An electron in a layer with a Coulomb-like wall potential and an electric field: hypervirial bounds

In effective atomic units, H = −½ d²/dz² − 1/z + 0.25z acts in the 1D continuum region 0 < z < 4, with ψ = 0 on both walls. The electric force is 0.25, towards the left wall. Use moments of the density to locate E, the second level, and its force on the wall at z = R = 4, meaning −∂E/∂R at fixed potential.

Bounds, including intermediate ones, are rounded outwards (lower ones down, upper ones up). Gaps come from the printed numbers.

With z = 4x and e = 32E, u = ψ obeys −u″ + Qu = eu, where Q = −8/x + 32x. Let ∫u² dx = 1 and w = u′(1)². For g(0) = 0, the commutator with g∂ + ∂g gives ⟨Dg⟩ = g(1)w, where Dg = ½g‴ + 2(e − Q)g′ − Q′g. So
  g = x: w = 2e + 8⟨1/x⟩ − 96⟨x⟩
  g = x²: w = 4e⟨x⟩ + 24 − 160⟨x²⟩
  g = x³: w = 6e⟨x²⟩ + 3 + 40⟨x⟩ − 224⟨x³⟩
  g = x⁴: w = 8e⟨x³⟩ + 12⟨x⟩ + 56⟨x²⟩ − 288⟨x⁴⟩
  g = x⁵: w = 10e⟨x⁴⟩ + 30⟨x²⟩ + 72⟨x³⟩ − 352⟨x⁵⟩
  g = x⁶: w = 12e⟨x⁵⟩ + 60⟨x³⟩ + 88⟨x⁴⟩ − 416⟨x⁶⟩
  g = x⁷: w = 14e⟨x⁶⟩ + 105⟨x⁴⟩ + 104⟨x⁵⟩ − 480⟨x⁷⟩
  g = x⁸: w = 16e⟨x⁷⟩ + 168⟨x⁵⟩ + 120⟨x⁶⟩ − 544⟨x⁸⟩
If Dg > 0 inside and g(1) ≤ 0, the two sides have opposite signs, so no level has that e. Dg is linear in e, so checking two energies excludes all between. The windows below are placed knowing the levels, from local-energy bounds.

g = x − 99x² + 783x³ − 2531x⁴ + 4312x⁵ − 4107x⁶ + 2071x⁷ − 430x⁸ has g(1) = 0 and
  x·Dg = e(2x − 396x² + 4698x³ − 20248x⁴ + 43120x⁵ − 49284x⁶ + 28994x⁷ − 6880x⁸) + 8 − 27x + 852x² + 3464x³ − 111348x⁴ + 584967x⁵ − 1374680x⁶ + 1656912x⁷ − 994080x⁸ + 233920x⁹.
At e = 5 that is 8 − 17x − 1128x² + 26954x³ − 212588x⁴ + 800567x⁵ − 1621100x⁶ + 1801882x⁷ − 1028480x⁸ + 233920x⁹, which stays above 0.17 on 0 < x < 1, coming closest near x = 0.36.
At e = 8 that is 8 − 11x − 2316x² + 41048x³ − 273332x⁴ + 929927x⁵ − 1768952x⁶ + 1888864x⁷ − 1049120x⁸ + 233920x⁹, which stays above 0.68 on 0 < x < 1, coming closest near x = 0.63.
This excludes 5 ≤ e ≤ 8.

g = x − 33x² + 218x³ − 589x⁴ + 784x⁵ − 516x⁶ + 135x⁷ has g(1) = 0 and
  x·Dg = e(2x − 132x² + 1308x³ − 4712x⁴ + 7840x⁵ − 6192x⁶ + 1890x⁷) + 8 − 138x + 1556x² − 4184x³ − 23344x⁴ + 138399x⁵ − 261928x⁶ + 214656x⁷ − 64800x⁸.
At e = 14 that is 8 − 110x − 292x² + 14128x³ − 89312x⁴ + 248159x⁵ − 348616x⁶ + 241116x⁷ − 64800x⁸, which stays above 0.65 on 0 < x < 1, coming closest near x = 0.43.
At e = 17 that is 8 − 104x − 688x² + 18052x³ − 103448x⁴ + 271679x⁵ − 367192x⁶ + 246786x⁷ − 64800x⁸, which stays above 0.13 on 0 < x < 1, coming closest near x = 0.75.
This excludes 14 ≤ e ≤ 17.

g = −6x² + 85x³ − 458x⁴ + 1256x⁵ − 1933x⁶ + 1696x⁷ − 795x⁸ + 155x⁹ has g(1) = 0 and
  x·Dg = e(−24x² + 510x³ − 3664x⁴ + 12560x⁵ − 23196x⁶ + 23744x⁷ − 12720x⁸ + 2790x⁹) + 111x − 2096x² + 12992x³ − 44588x⁴ + 139880x⁵ − 399288x⁶ + 747788x⁷ − 793000x⁸ + 432480x⁹ − 94240x¹⁰.
At e = 45 that is 111x − 3176x² + 35942x³ − 209468x⁴ + 705080x⁵ − 1443108x⁶ + 1816268x⁷ − 1365400x⁸ + 558030x⁹ − 94240x¹⁰, which stays above 0.26x on 0 < x < 1, coming closest near x = 0.73.
At e = 46 that is 111x − 3200x² + 36452x³ − 213132x⁴ + 717640x⁵ − 1466304x⁶ + 1840012x⁷ − 1378120x⁸ + 560820x⁹ − 94240x¹⁰, which stays above 0.06x on 0 < x < 1, coming closest near x = 0.85.
This excludes 45 ≤ e ≤ 46.

Local-energy bounds show that the second level is the only one between e = 17 and 45, with the next Δ ≈ 46.2 higher. For each degree of g, linear programs extend chains of excluded windows inwards from those two values until the steps become small, each aimed part of the way to the known level and checked exactly. On what is left, any g with g(1) = 1 puts w between the extremes of Dg.
degree | new windows | e ≥ | e ≤ | gap/Δ | w ≥ | w ≤ | seconds
4 | 0 | 17 | 45 | 0.61 | – | – | 0.04
6 | 0 | 17 | 45 | 0.61 | – | – | 0.06
8 | 5 | 24 | 45 | 0.45 | 23 | 65 | 0.2
10 | 12 | 29.5 | 37.7 | 0.18 | 33 | 50 | 0.3
12 | 9 | 29.8 | 33.7 | 0.084 | 33.6 | 41.2 | 0.3
14 | 20 | 30.0 | 31.4 | 0.030 | 33.9 | 36.5 | 0.8
16 | 11 | 30.20 | 31.11 | 0.020 | 34.2 | 36.1 | 0.6
The best of these give 0.943 ≤ E ≤ 0.973, and the force w/(2R³) = w/128 lies between 0.267 and 0.283.

The eigenfunction has e ≈ 30.65, ⟨1/x⟩ ≈ 3.143, ⟨x⟩ ≈ 0.5345 and ⟨x²⟩ ≈ 0.3400 (uncertified), so the first relation reads w ≈ 61.30 + 25.14 − 51.31 ≈ 35.1.